A band-filling lower bound for the Hubbard model on the diamond lattice at n = 3/4

Spin-½ electrons move on an infinite three-dimensional lattice with sites A and B in each cell. Each cell's bonds, with the far end's cell offset in brackets, are A–B, B–A(1,0,0), B–A(0,1,0), B–A(0,0,1). Each site has four bonds.

  H = −Σ_bonds t T_ij + Σ_sites U d_i,

with T_ij = Σ_σ (c†_iσ c_jσ + h.c.), n_i = n_i↑ + n_i↓ and d_i = n_i↑ n_i↓. Here t = 1 and U = 2. There are n = 3/4 electrons per site, or 3/2 per cell, and e is the ground-state energy per site. How well does Pauli's principle for the Hubbard operators bound e?

Bounds are rounded outwards (lower ones down, upper ones up). Gaps and percentages come from the printed numbers.

All sites are equivalent, so a ground state averaged over lattice symmetries and spin rotations has ⟨n_iσ⟩ = 3/8. Split c_σ into ξ_σ = c_σ(1 − n_−σ) and η_σ = c_σ n_−σ. Their mean anticommutators are 5/8 and 3/8, with no cross term. On a site Σ_σ η†η = 2d and ξ†η = 0, so for any μ and λ, H − μN is a quadratic form in (ξ, η). Each level ε of the hopping matrix gives it the block [[ε − μ, ε − λ], [ε − λ, ε − μ + 1]]. Since 0 ≤ A†A ≤ {A, A†} for any sum A of these operators, the matching block of occupations lies between 0 and diag(5/8, 3/8). Its least energy f is the sum of the negative eigenvalues of that diagonal matrix times the form's block. They solve E² − τE + D = 0, with τ the product's trace and D its determinant. With both spins,
  e ≥ 0.75μ + 2 avg f(ε),
where avg is the mean over the levels.

At wave vector k the levels solve ε² − 4 − 2 cos k₁ − 2 cos k₂ − 2 cos k₃ − 2 cos(k₁ − k₃) − 2 cos(k₁ − k₂) − 2 cos(k₂ − k₃) = 0. Let w sum the products of t over the walks of j steps from A to each site. By j:
    1: 1 on B(−1,0,0), B(0,−1,0), B(0,0,−1), B. Σw² = 4.
    2: 4 on A; 1 on A(−1,0,0), A(−1,0,1), A(−1,1,0), A(0,−1,0), A(0,−1,1), A(0,0,−1), A(0,0,1), A(0,1,−1), A(0,1,0), A(1,−1,0), A(1,0,−1), A(1,0,0). Σw² = 28.
    3: 7 on 4 sites; 2 on 12 sites; 1 on 12 sites. Σw² = 256.
    4: 28 on A; 12 on 12 sites; 4 on 6 sites; 2 on 24 sites; 1 on 12 sites. Σw² = 2716.
    5: 64 on 4 sites; 30 on 12 sites; 17 on 12 sites; 6 on 16 sites; 3 on 24 sites; 2 on 12 sites; 1 on 12 sites. Σw² = 31504.
    6: 256 on A; 141 on 12 sites; 72 on 6 sites; 42 on 24 sites; 24 on 12 sites; 9 on 24 sites; 6 on 8 sites; 3 on 48 sites; 1 on 12 sites. Σw² = 387136.
The moment M_j = avg ε^j is (−1)^j w at the start, and M_2j = Σw². So M_2 = 4, M_4 = 28, M_6 = 256 and M_8 = 2716, and odd ones vanish.

A site's |t| add up to 4, so x = ε/4 lies in [−1, 1], and any polynomial p(x) ≤ f there gives a bound. It suffices that p ≤ 0, p ≤ τ and p² − τp + D ≥ 0, which exact root isolation confirms. The mean of x^j is M_j/4^j, shown rounded where it is long.
  μ = −0.2, λ = −0.6: τ = ε + 0.575, D = 0.046875ε − 0.028125, p = −1.921x² + 1.517x − 0.3, and −0.15 + 2(−0.3 − 1.921 × 0.25) gives e ≥ −1.7105.
  μ = −1, λ = −1.4: τ = ε + 1.375, D = 0.046875ε + 0.009375, p = −0.619x⁴ + 1.487x³ − 1.219x² + 0.392x − 0.044, and −0.75 + 2(−0.044 − 1.219 × 0.25 − 0.619 × 0.10938) gives e ≥ −1.5830.
  μ = −0.8, λ = −1.3: τ = ε + 1.175, D = −15/256, p = 1.122x⁶ − 1.458x⁵ − 1.097x⁴ + 2.547x³ − 1.395x² + 0.327x − 0.06, and −0.6 + 2(−0.06 − 1.395 × 0.25 − 1.097 × 0.10938 + 1.122 × 0.0625) gives e ≥ −1.5173.
For the last, with each entry rounded from its exact value:
ε | τ | D | roots | f | p
−4 | −2.825 | −0.059 | −2.846, 0.021 | −2.846 | −2.846
−3 | −1.825 | −0.059 | −1.857, 0.032 | −1.857 | −1.966
−2 | −0.825 | −0.059 | −0.891, 0.066 | −0.891 | −0.896
−1 | 0.175 | −0.059 | −0.170, 0.345 | −0.170 | −0.271
0 | 1.175 | −0.059 | −0.048, 1.223 | −0.048 | −0.060
1 | 2.175 | −0.059 | −0.027, 2.202 | −0.027 | −0.031
2 | 3.175 | −0.059 | −0.018, 3.193 | −0.018 | −0.023
3 | 4.175 | −0.059 | −0.014, 4.189 | −0.014 | −0.018
4 | 5.175 | −0.059 | −0.011, 5.186 | −0.011 | −0.014

Upper bounds come from trial states. Uncorrelated sites, filled at random so as to minimize just the on-site terms, have energy 0. A Hartree–Fock state with no appreciable local spins and about equal densities on all sites gives e ≤ −1.3362. Separate rods holding 3/4 of the bonds, in matrix-product states of bond dimension 50, give e ≤ −1.0695. A gap is the distance from a lower bound to −1.3362, relative to the energy 1.3362 gained over the uncorrelated sites.

Higher degrees use longer walks:
highest degree allowed | μ | λ | lower bound | gap | seconds
2 | −0.2 | −0.6 | −1.7105 | 28% | 0.2
4 | −1 | −1.4 | −1.5830 | 18% | 0.2
6 | −0.8 | −1.3 | −1.5173 | 14% | 0.2
8 | −0.76 | −1.22 | −1.4665 | 9.8% | 0.3
12 | −0.73 | −1.18 | −1.4493 | 8.5% | 0.3
16 | −0.74 | −1.19 | −1.4439 | 8.1% | 0.5
24 | −0.74 | −1.19 | −1.4395 | 7.7% | 0.9

Bounding the two parts of H separately gives −1.6306 for the free band (at degree 24) and 0 for the on-site term, a gap of 22%. The table's last row closes 65% of that. With λ = μ, so that no multiple of ξ†η = 0 is added to H − μ Σ c†c, degree 24 gives −1.5500 in place of −1.4395.

Anderson's bound instead spreads one cell of H − μN over equivalent terms of an operator h on the sites A000 B000 A001 B001 A010 A100, numbered from 1, and takes its lowest level over all particle numbers. Sites are named by position, so B100 is site B of cell (1,0,0). The best weights, at μ = 0.15, round to
  h = −3(T_12 + T_25 + T_26)/3 − T_23 + 4 d_2 − 0.3 n_2.
With 0, 1, 2, … electrons the lowest levels are about 0.00, −2.16, −3.637, −3.637, −3.637, −3.637, −3.637, −3.637, −3.637, −3.637, −3.637, −1.17, 3.40. The proved minimum gives e ≥ [−3.6367 + 0.15 × 1.5]/2 ≥ −1.7059.
Below, U varies, and new upper bounds are from mean-field states.
U | separate parts | degree 24 | cluster | upper bound
0.5 | −1.6306 | −1.5674 | −1.8695 | −1.5471
1 | −1.6306 | −1.5159 | −1.8089 | −1.4768
2 | −1.6306 | −1.4395 | −1.7059 | −1.3362
4 | −1.6306 | −1.3432 | −1.5470 | −1.0580
8 | −1.6306 | −1.2439 | −1.3437 | −0.7449
The cluster never beats the degree-24 bound here.

Result: −1.4395 ≤ e ≤ −1.3362, a gap of 7.7%. The lower bound comes from band filling at degree 24, by a separate certificate that is not shown.